Which of these lower bounds are real? 9 electrons in 7 orbitals of CH₃S···CH₃···H with C1 2.22 Å from S and 1.48 Å from H10

The reacting complex CH₃S···CH₃···H, with C1 2.22 Å from S and 1.48 Å from H10, in a straight line. Its heavy atoms lie in the xy plane. Bond lengths in Å: C1–H2 1.08. We keep 9 electrons in 7 localized ROHF/cc-pVDZ orbitals of the doublet, and freeze the other 26. Filled in the mean field: 1 = s(S), 2 = σ(C1–H2), 3 = σ(C1–H10), 4 = pz(S). Half filled: 5 = p(S) + s(H10). Empty: 6 = σ*(C1–H10), 7 = σ*(C1–H2).
H = Σ h_pq E_pq + ½ Σ (pq|rs) (E_pq E_rs − δ_qr E_ps), where E_pq = a†_p↑ a_q↑ + a†_p↓ a_q↓. It is defined by its integrals rounded to whole millihartree, with h_pq = h_qp and (pq|rs) = (qp|rs) = (rs|pq). Only the (pq|pq) of at least 1 and the others of size 20 or more are shown.
h11 = −3373, h22 = −3299, h33 = −2716, h44 = −2852, h55 = −2769, h66 = −2381, h77 = −2331, h12 = −50, h13 = 130, h15 = −143, h16 = −92, h27 = −173, h35 = 254, h36 = −324, h37 = −23, h56 = −168, h67 = 39
(11|11) = 555, (11|22) = 236, (11|33) = 203, (11|44) = 465, (11|55) = 412, (11|66) = 218, (11|77) = 222, (22|22) = 694, (22|33) = 379, (22|44) = 219, (22|55) = 258, (22|66) = 425, (22|77) = 634, (33|33) = 478, (33|44) = 195, (33|55) = 260, (33|66) = 480, (33|77) = 369, (44|44) = 469, (44|55) = 372, (44|66) = 208, (44|77) = 208, (55|55) = 385, (55|66) = 271, (55|77) = 245, (66|66) = 530, (66|77) = 419, (77|77) = 635
(12|12) = 3, (13|13) = 10, (14|14) = 94, (15|15) = 78, (16|16) = 10, (17|17) = 1, (23|23) = 23, (24|24) = 1, (25|25) = 12, (26|26) = 24, (27|27) = 149, (34|34) = 3, (35|35) = 62, (36|36) = 130, (37|37) = 12, (45|45) = 22, (46|46) = 3, (56|56) = 48, (57|57) = 5, (67|67) = 21
(11|16) = 29, (11|23) = −23, (11|25) = 25, (11|35) = −88, (11|56) = 79, (22|15) = 46, (22|25) = −58, (22|36) = 113, (33|15) = 39, (33|23) = 26, (33|27) = 60, (33|35) = 74, (33|56) = −61, (44|16) = 25, (44|23) = −20, (44|25) = 20, (44|35) = −76, (44|56) = 68, (55|35) = −54, (55|56) = 47, (66|15) = 41, (66|27) = 92, (66|35) = 63, (66|36) = 48, (66|56) = −54, (77|15) = 41, (77|25) = −52, (77|36) = 112
(13|15) = −24, (15|16) = 20, (23|26) = 21, (26|67) = 20, (27|36) = 48, (27|57) = −21, (35|36) = −37, (35|56) = −52, (36|56) = 36

Several shortcuts offer a lower bound on the lowest doublet level without proving a gap. The aim is to refute each with a trial state, or else to prove it properly. The exact low levels and their states were computed first, by diagonalization. No proof relies on them, but they were used to pose the problem, and help to choose where to start and when to stop. A ket such as |22ud2u0⟩ is the normalized, spin-adapted configuration with those occupations n1, n2, …, where u and d are single electrons that raise and lower the running spin by ½ (Condon–Shortley phases, creators in orbital order). Numbers are shown rounded, so 0.00 need not be exactly zero, and bounds are rounded outwards. Any number whose inputs aren't all shown comes from unrounded values, and a list of the lowest or largest may stop within a tie.

Setting up
E₁ ≤ E₂ ≤ … are the levels of H on the 490 doublet configurations of 9 electrons.
Measure energies from ⟨2222u00|H|2222u00⟩ = −16103. The mean field of |2222u00⟩, F_pq = h_pq + Σ_r n_r [(pq|rr) − ½(pr|rq)], has F11 = −744, F22 = −712, F33 = −491, F44 = −362, F55 = −146.5, F66 = 361, F77 = 615.5, F12 = −45.5, F13 = 62, F23 = −65.5, F25 = −9.5, F35 = 25, F56 = 24.5 and F67 = 22, with the rest at most 3 in size.
The lowest diagonal energies:
  |2222u00⟩ at 0
  ⟨222u200|H|222u200⟩ = F55 − F44 + ½(55|55) − (44|55) + ½(45|45) = −146.5 + 362 + ½·385 − 372 + ½·22 = 47
  ⟨22u2200|H|22u2200⟩ = F55 − F33 + ½(55|55) − (33|55) + ½(35|35) = −146.5 + 491 + ½·385 − 260 + ½·62 = 308
  ⟨u222200|H|u222200⟩ = F55 − F11 + ½(55|55) − (11|55) + ½(15|15) = −146.5 + 744 + ½·385 − 412 + ½·78 = 417
  |22220u0⟩ at 453, |22ud2u0⟩ at 493.5

A trial state for E₁
Let ψ be the normalized lowest state in a trial space of selected configurations, with the mean μ (an upper bound), the residual r = (H − μ)ψ and the variance σ² = |r|². Select |2222u00⟩, |2022u02⟩ and |2202u20⟩. Their matrix's lower triangle:
  |2222u00⟩: 0
  |2022u02⟩: 149, 1746
  |2202u20⟩: 130, 0, 1052
Then μ = −28.16 and σ² = 19000. Here ψ = 0.99|2222u00⟩ − 0.12|2202u20⟩ − 0.08|2022u02⟩. The trial space holds the lowest configuration and the two that couple to it most. It was picked from eight simple trial spaces, favouring those for which the exact level shows that shortcuts fail. If the first level is E and the second is at least β > μ, then ⟨(H − E)(H − β)⟩ ≥ 0 gives Temple's bound E ≥ μ − σ²/(β − μ), whose last term is the loss.

The shortcuts (none of them proved, with Δ = H_ff − μ)
  (a) Temple's formula with the second Ritz value: β = 1067.36 gives −28.16 − 19000/1095.5 = −45.5
  (b) Temple's formula with the second diagonal energy: β = 47 gives −28.16 − 19010/75.16 = −281.1
  (c) Weinstein's μ − σ, as some level lies within σ of μ: −28.2 − √19000 = −166.0
  (d) Second order, μ − Σ r²/Δ, as if it overshot: −28.2 − (58²/558 + 41²/612 + 46²/854 + …) = −48.5
  (e) The line through the lowest configuration's and ψ's variance and mean, at zero variance: −28.16·56800/(56800 − 19000) = −42.3

What could they have missed?
A configuration with coupling r that lies Δ higher should lower a state by the gain √(Δ²/4 + r²) − Δ/2. The gains for ψ add up to 20, as if its residual lay 19000/20.2 = 940 above μ, so any β much above 910 is suspect. But the residual can't warn of a state that ψ barely couples to. Each low configuration, less the gains from those above it:
  |2222u00⟩: 0 − 47 = −47, with 0.99 in ψ
  |222u200⟩: 47 − 42 = 5, with r = 0
  |22u2200⟩: 308 − 161 = 147, with r = 6.3
  |u222200⟩: 417 − 62 = 355, with r = 0.99

To second order, E₁ ≈ −48. So try to prove E₁ > −281.1, which takes a lower bound on E₁.

A lower bound on E₁
The bootstrap bounds an operator from below by writing it, at fixed electron number and spin, as a constant plus spin-summed squares |O|² = O†O of combinations of aa, a†a† or a†a (the P, Q and G conditions). Its certificates are checked exactly but not printed. The bootstrap of H itself gives E₁ ≥ −56.6. Below, S_pq = ½ a†_p σ a_q is a spin density. In |2222u00⟩ the squares add up to 56.6, with 26 from densities, 19 from spin densities, 7 from hole pairs and the rest from electron pairs. That includes 19 from 240|E_27 + 0.6E_36 + 0.2E_15 + 0.2(n2 − 2) + 0.15E_63 + …|² and 16 from 287|S_36 + 0.3S_27 − 0.2S_15 − 0.15S_63 + …|².

Hence E₁ ≥ −56.6, which is above −166. So (b) and (c) are true.

To second order, E₁ ≈ −48. So try to prove E₁ < −42.3, which takes an upper bound on E₁.

Improving the trial state for E₁
Each addition cancels its share of σ², but brings new residuals.
Candidates to add:
  |22u2ud0⟩ (σ(C1–H10) → σ*(C1–H10)): r = 0.989·32 + 0.12·77 = 41, Δ = 612, gain 2.7, share 9%
  |22u2du0⟩: r = −0.989·55 − 0.12·29 = −58, Δ = 558, gain 6.0, share 18%
  |22u2020⟩: r = −0.989·36 − 0.12·68 = −44, Δ = 1015, gain 1.9, share 10%
  |22022u0⟩: r = 0.989·37 + 0.12·79 = 46, Δ = 854, gain 2.5, share 11%
  |2uu2udd⟩: r = 0.9894·48.1 − 0.119·68 − 0.083·68 = 33.85, Δ = 1481, gain 0.77, share 6%
  |2ud2uud⟩ (σ(C1–H2) σ(C1–H10) → σ*(C1–H10) σ*(C1–H2)): r = −0.989·54 + 0.12·10 + 0.083·10 = −51, Δ = 1270, gain 2.0, share 14%
  |2ud2udu⟩: r = 0.9894·31 − 0.12·6 − 0.083·6 = 29.5, Δ = 1340, gain 0.65, share 5%
This step's goal is to bring the upper bound on E₁ below −42.4. Steps of fewer configurations were tried first, but the best of each size falls short of that. Add all but |2uu2udd⟩ and |2ud2udu⟩, the best five of these for μ. Then μ = −43.3 and σ² = 8210.

Hence E₁ ≤ −43.3, which is below −42.3. So (e) is false.

To second order, E₁ ≈ −49.1. So try to prove E₁ < −45.5, which takes an upper bound on E₁.

Improving the trial state for E₁
The largest |r| are 32 on |2002u22⟩, 29 on |2uu2udd⟩ and 29 on |2ud2udu⟩. Totals above each cut:
  above 30: one configuration, gain 0.36, share 12%
  above 20: six configurations, gain 2.5, share 51%
  above 10: 18 configurations, gain 4.6, share 83%
This step's goal is to bring the upper bound on E₁ below −45.6. Of the cuts on |r| that were tried (30 and 20), take the highest that meets the goal. Add all above 20, which takes the trial space from eight to 14 configurations. Then μ = −45.79 and σ² = 4190.

Hence E₁ ≤ −45.7, which is below −45.5. So (a) is false.

To second order, E₁ ≈ −49.1. So try to prove E₁ < −48.5, which takes an upper bound on E₁.

Improving the trial state for E₁
The largest |r| are 20 on |2022u20⟩, 18 on |2uu22d0⟩ and 18 on |u2d2u20⟩. This step's goal is to bring the upper bound on E₁ below −48.6. Of the cuts on |r| that were tried (10 and 5), take the highest that meets the goal. Add all above 10, and then any whose new residuals are above it, which takes the trial space from 14 to 29 configurations. Then μ = −48.78 and σ² = 1510.

Hence E₁ ≤ −48.7, which is below −48.5. So (d) is false.

Result
So E₁ lies in [−56.6, −48.7], a window of 7.9.
  (a) −45.51: false, by at least 3.1
  (b) −281.1: true, with at least 224 to spare
  (c) −166.0: true, with at least 109 to spare
  (d) −48.5: false, by at least 0.2
  (e) −42.32: false, by at least 6.3
Diagonalization gives E₁ = −49.93 and E₂ = 4 (computed). So (b) reached a true bound from a false β.

A second case: 10 electrons in a triplet, with the same Hamiltonian

Several shortcuts offer a lower bound on the lowest triplet level without proving a gap. The aim is to refute each with a trial state, or else to prove it properly. Again the exact levels and states were used to pose the problem, and help to choose where to start and when to stop.

Setting up
E₁ ≤ E₂ ≤ … are the levels of H on the 210 triplet configurations of 10 electrons.
Measure energies from ⟨2222uu0|H|2222uu0⟩ = −15766. The mean field of |2222uu0⟩ has F11 = −531, F22 = −299, F33 = −76, F44 = −155.5, F55 = 100.5, F66 = 626, F77 = 1024, F12 = −45.5, F13 = 55, F15 = 32.5, F23 = −46, F27 = 82, F35 = 70 and F67 = 27, with the rest at most 24 in size.
The lowest diagonal energies:
  |2222uu0⟩ at 0
  ⟨22u22u0|H|22u22u0⟩ = F55 − F33 + ½(55|55) − (33|55) + ½(35|35) − ½(36|36) + ½(56|56) = 100.5 + 76 + ½·385 − 260 + ½·62 − ½·130 + ½·48 = 99
  ⟨222u2u0|H|222u2u0⟩ = F55 − F44 + ½(55|55) − (44|55) + ½(45|45) − ½(46|46) + ½(56|56) = 100.5 + 155.5 + ½·385 − 372 + ½·22 − ½·3 + ½·48 = 110
  ⟨2222u0u|H|2222u0u⟩ = F77 − F66 + ½(66|66) − (66|77) + ½(56|56) − ½(57|57) + ½(67|67) = 1024 − 626 + ½·530 − 419 + ½·48 − ½·5 + ½·21 = 276 (σ*(C1–H10) → σ*(C1–H2))
  |2u222u0⟩ at 352, |222u20u⟩ at 360

A trial state for E₁
Select |2222uu0⟩, |2022uu2⟩ and |2u22uud⟩. Their matrix's lower triangle:
  |2222uu0⟩: 0
  |2022uu2⟩: 149, 1737
  |2u22uud⟩: 105, 61, 891
Then μ = −23.5 and σ² = 13400. Here ψ = 0.99|2222uu0⟩ − 0.11|2u22uud⟩ − 0.08|2022uu2⟩. The trial space holds the lowest configuration and the two that couple to it most. It was picked from eight simple trial spaces, favouring those for which the exact level shows that shortcuts fail.

The shortcuts (none of them proved, with Δ = H_ff − μ)
  (a) Temple's formula with the second Ritz value: β = 896.5 gives −23.5 − 13400/920 = −38.1
  (b) Temple's formula with the second diagonal energy: β = 99 gives −23.5 − 13390/122.5 = −132.8
  (c) Weinstein's μ − σ, as some level lies within σ of μ: −23.5 − √13400 = −139.3
  (d) Second order, doubled for safety, μ − 2 Σ r²/Δ: −23.5 − 2(60²/123 + 39²/494 + 24²/300 + …) = −107.2
  (e) The line through the lowest configuration's and ψ's variance and mean, at zero variance: −23.5·49200/(49200 − 13400) = −32.3

What could they have missed?
The gains for ψ add up to 37, as if its residual lay 13400/37 = 360 above μ, so any β much above 340 is suspect. Each low configuration, less the gains from those above it:
  |2222uu0⟩: 0 − 70 = −70, with 0.99 in ψ
  |22u22u0⟩: 99 − 42 = 57, with r = −60
  |222u2u0⟩: 110 − 52 = 58, with r = 0
  |2222u0u⟩: 276 − 90 = 186, with r = 24

To second order, E₁ ≈ −60. So try to prove E₁ < −32.3, which takes an upper bound on E₁.

Improving the trial state for E₁
Candidates to add:
  |2222u0u⟩: r = 0.991·24 − 0.080·2 + 0.11·1.2 = 24, Δ = 300, gain 1.9, share 4%
  |22u22u0⟩: r = −0.991·61 + 0.11·1.2 = −60.3, Δ = 123, gain 25, share 27%
  |u2222u0⟩: r = −0.991·40 + 0.108·8.1 = −38.8, Δ = 494, gain 3.0, share 11%
Add |22u22u0⟩, the best one of these for μ. Then μ = −48.26 and σ² = 15700. Instead, |2222u0u⟩ gives μ = −25.4, σ² = 13100; |u2222u0⟩ gives μ = −26.6, σ² = 12400.

Hence E₁ ≤ −48.2, which is below −38.1. So (a) and (e) are false.

To second order, E₁ ≈ −66. So try to prove E₁ > −139.3, which takes a lower bound on E₁.

A lower bound on E₁
The bootstrap of H itself gives E₁ ≥ −76.8. Below, P†_pq creates a normalized singlet pair. In |2222uu0⟩ the squares add up to 76.8, with 48 from densities, 0.1 from spin densities, 24 from hole pairs and the rest from electron pairs. That includes 30 from 217|E_27 + 0.4E_36 + 0.3E_26 + 0.3(n6 − 1) + 0.14E_72 + 0.3 + …|² and 13 from 98|P†_37 − 0.8P†_26 − 0.5P†_57 − 0.4P†_35 − 0.3P†_23 + …|².

Hence E₁ ≥ −76.8, which is above −107.2. So (b), (c) and (d) are true. From here, aim for a window of at most 20 on E₁.

Improving the trial state for E₁
Candidates to add:
  |2u222u0⟩: r = 34, Δ = 400, gain 2.9, share 7%
  |2u22duu⟩: r = 32, Δ = 843, gain 1.2, share 7%
  |2ud2u2u⟩ (σ(C1–H2) σ(C1–H10) → σ*(C1–H10) σ*(C1–H2)): r = 38, Δ = 1420, gain 1.0, share 9%
  |20u22u2⟩: r = 61, Δ = 1874, gain 2.0, share 24%
  |u2222u0⟩: r = −54, Δ = 518, gain 5.6, share 19%
This step's goal is to bring the window on E₁ below 18.4. Steps of fewer configurations were tried first, but the best of each size falls short of that. Add |2u222u0⟩, |20u22u2⟩ and |u2222u0⟩, the best three of these for μ. Then μ = −60.27 and σ² = 8370. Choosing by share gives μ = −57.1, σ² = 8220.

Result
So E₁ lies in [−76.8, −60.2], a window of 16.6.
  (a) −38.1: false, by at least 22
  (b) −132.8: true, with at least 56 to spare
  (c) −139.3: true, with at least 62 to spare
  (d) −107.2: true, with at least 30 to spare
  (e) −32.3: false, by at least 27
Diagonalization gives E₁ = −68.16 and E₂ = 67 (computed). So (b) reached a true bound from a false β.